Moment hierarchy for a Kitaev–Heisenberg–Γ-type model on the hyperhoneycomb lattice, K = (−1, −1, −1), J = 0.1, Γ = 1

Spins 1/2 with Pauli matrices σ = (X, Y, Z) sit on the infinite hyperhoneycomb lattice (the three-coordinated net (10,3)-b). Its 3D cell has eight sites (A1 to A4, B1 to B4), and A2(0,−1,0) is A2 shifted by (0,−1,0) cells. Each cell's twelve bonds form three symmetry classes:
class 1, K₁ = −1: x-bonds A1–B1, A2–B3, A3–B2, A4–B4 (making dimers)
class 2, K₂ = −1: y-bonds A1–A2(0,−1,0), A3–A4(0,−1,0); z-bonds A1–A2, A3–A4 (making chains)
class 3, K₃ = −1: y-bonds B1–B2, B3–B4(−1,0,−1); z-bonds B1–B2(−1,0,0), B3–B4(0,0,−1) (making chains)
H = Σ K σᵞᵢσᵞⱼ + J Σ σᵢ·σⱼ + Γ Σ (σᵅᵢσᵝⱼ + σᵝᵢσᵅⱼ) counts each bond once, with J = 0.1 and Γ = 1. Here γ is the bond's own axis, and α and β are the other two. Bound the ground-state energy per site, e.

Bounds and proved ranges are rounded outwards (lower ends down, upper ends up). Gaps and percentages come from the printed numbers.

Let k₁, k₂, k₃ be the means of ⟨σᵞσᵞ⟩ over each class, c₁, c₂, c₃ those of ⟨σ·σ⟩ over each class and g₁, g₂, g₃ those of ⟨σᵅσᵝ + σᵝσᵅ⟩ over each class. Then e = −0.5 k₁ − 0.5 k₂ − 0.5 k₃ + 0.05 c₁ + 0.05 c₂ + 0.05 c₃ + 0.5 g₁ + 0.5 g₂ + 0.5 g₃. A symmetry that permutes the bonds' axes permutes X, Y and Z with them, by a rotation that includes time reversal if the permutation is odd. One bond is diagonal in Bell states, with levels 0.7, 1.1, −2.9, 1.1. Term by term, e ≥ −(3/2) × 2.9 = −4.3500.

Any state bounds e from above. These repeat a unit along the given cell vectors, perhaps with commuting or disjoint gates on top, so that interval arithmetic can evaluate them on the infinite lattice.
optimized unit | repeated by | e ≤
24 unentangled spins | (1,0,0) (0,3,0) (0,0,1) | −1.3628
24 spins with 36 commuting gates exp(−iθSᶻSᶻ), one a bond, in local axes | (1,0,0) (0,3,0) (0,0,1) | −1.8655
one 14-site and one 10-site cluster | (1,1,0) (1,−2,0) (0,0,1) | −1.7898
one 14-site and one 10-site cluster joined by three 4-site and four 3-site gates | (1,1,0) (1,−2,0) (0,0,1) | −1.9478

The matrix ⟨P†Q⟩ over any list of operators is positive semidefinite in every state. A ground state averaged over symmetries keeps its energy, so entries can be equated under translations and 8 point operations, and many vanish or coincide by spin symmetries and time reversal. Optimizing over the remaining entries, or moments, is a semidefinite program, whose dual certificate is verified in interval arithmetic. Lists are centred on A1 and B1, with 1 included, and reach is the sum of an operator's sites' distances from the centre, in bonds. For example, with A1, B1, A2(0,−1,0), A2 as sites 0 to 3, the matrix's real part includes
P \ Q | X₀ | X₁ | X₂ | iZ₀Y₃ | iZ₀Z₁
X₀ | 1 | k₁ | ⟨X₀X₂⟩ | ⟨Y₀Y₃⟩ | (1/2)g₁
X₁ | k₁ | 1 | ⟨X₁X₂⟩ | 0 | (1/2)g₁
X₂ | ⟨X₀X₂⟩ | ⟨X₁X₂⟩ | 1 | 0 | 0
iZ₀Y₃ | ⟨Y₀Y₃⟩ | 0 | 0 | 1 | ⟨Z₁Y₃⟩
iZ₀Z₁ | (1/2)g₁ | (1/2)g₁ | 0 | ⟨Z₁Y₃⟩ | 1

rung | operators added (how many at each centre) | moments | e ≥ | relative gap to −1.9478 | seconds
1 | X, Y, Z to reach 1 (12+12); H's own bond strings to reach 1 (15+15) | 47 | −2.5120 | 29% | <0.1
2 | X, Y, Z to reach 2 (30+30) | 221 | −2.5115 | 29% | <0.1
3 | other Pauli strings on bonds to reach 1 (12+12) | 221 | −2.4174 | 24% | <0.1
4 | products of spins two steps apart to reach 2 (81+81) | 1295 | −2.3347 | 20% | 0.8
5 | three-spin products to reach 2 (81+81) | 1295 | −2.3334 | 20% | 2
6 | H's own bond strings to reach 3 (45+45); other Pauli strings on bonds to reach 3 (36+36) | 4715 | −2.2695 | 17% | 19
Three-spin products live on connected triples.

Starting from rung 5's −2.3334, each group of operators is either dropped or extended by one shell, and the extensions' gains were used to choose rung 6:
operators | e ≥ if dropped | next reach (how many) | moments | e ≥ if extended
X, Y, Z | −2.3334 | not run | – | –
H's own bond strings | −2.3335 | 3 (45+45) | 2955 | −2.3131
other Pauli strings on bonds | −2.3334 | 3 (36+36) | 2575 | −2.2955
products of spins two steps apart | −2.4167 | not run | – | –
three-spin products | −2.3347 | not run | – | –
Dropping products of spins two steps apart costs most, 0.0833 or 22% of that rung's gap. Of the extensions that were run, that of other Pauli strings on bonds gains most, 0.0379 or 9.8% of that rung's gap. Adding other Pauli strings on bonds gained 0.0941 at first, but none of that is lost by dropping them now.

Rung 6 raises the −4.3500 found by hand to −2.2695, with a separate certificate that isn't printed. So −2.2695 ≤ e ≤ −1.9478, which is 0.5850 to 0.9067 below the unentangled state's −1.3628. Diagonalizing 16 sites with periods (1,1,0) (1,−1,0) (0,0,1) gives an uncertified −1.9666. Minimizing and maximizing a mean under rung 5 and e ≤ −1.9478 bounds it too.
symmetry-averaged mean | rung 6, uncertified | best trial state | proved range
k₁ | 0.520 | 0.367 | −0.227 to 0.931
k₂ | 0.520 | 0.475 | −0.107 to 0.681
k₃ | 0.520 | 0.459 | not run
c₁ | 0.510 | 0.465 | not run
c₂ | 0.510 | 0.364 | not run
c₃ | 0.510 | 0.395 | not run
g₁ | −1.044 | −0.865 | not run
g₂ | −1.044 | −0.936 | not run
g₃ | −1.044 | −0.915 | −1.281 to −0.123

At other values of Γ, rung 5 and a state with commuting gates, its repeating unit and angles chosen afresh for each row, give these bounds, beside some of the rung's uncertified means:
Γ | e ≥ | e ≤ | relative gap | g₁ | g₂ | g₃
0.25 | −1.1432 | −0.9065 | 26% | −1.02 | −1.02 | −1.02
0.5 | −1.5336 | −1.2336 | 24% | −1.05 | −1.05 | −1.05
0.75 | −1.9317 | −1.5485 | 25% | −1.07 | −1.07 | −1.07
1.25 | −2.7372 | −2.1836 | 25% | −1.08 | −1.08 | −1.08
1.5 | −3.1423 | −2.4902 | 26% | −1.08 | −1.08 | −1.08
2 | −3.9550 | −3.1661 | 25% | −1.09 | −1.09 | −1.09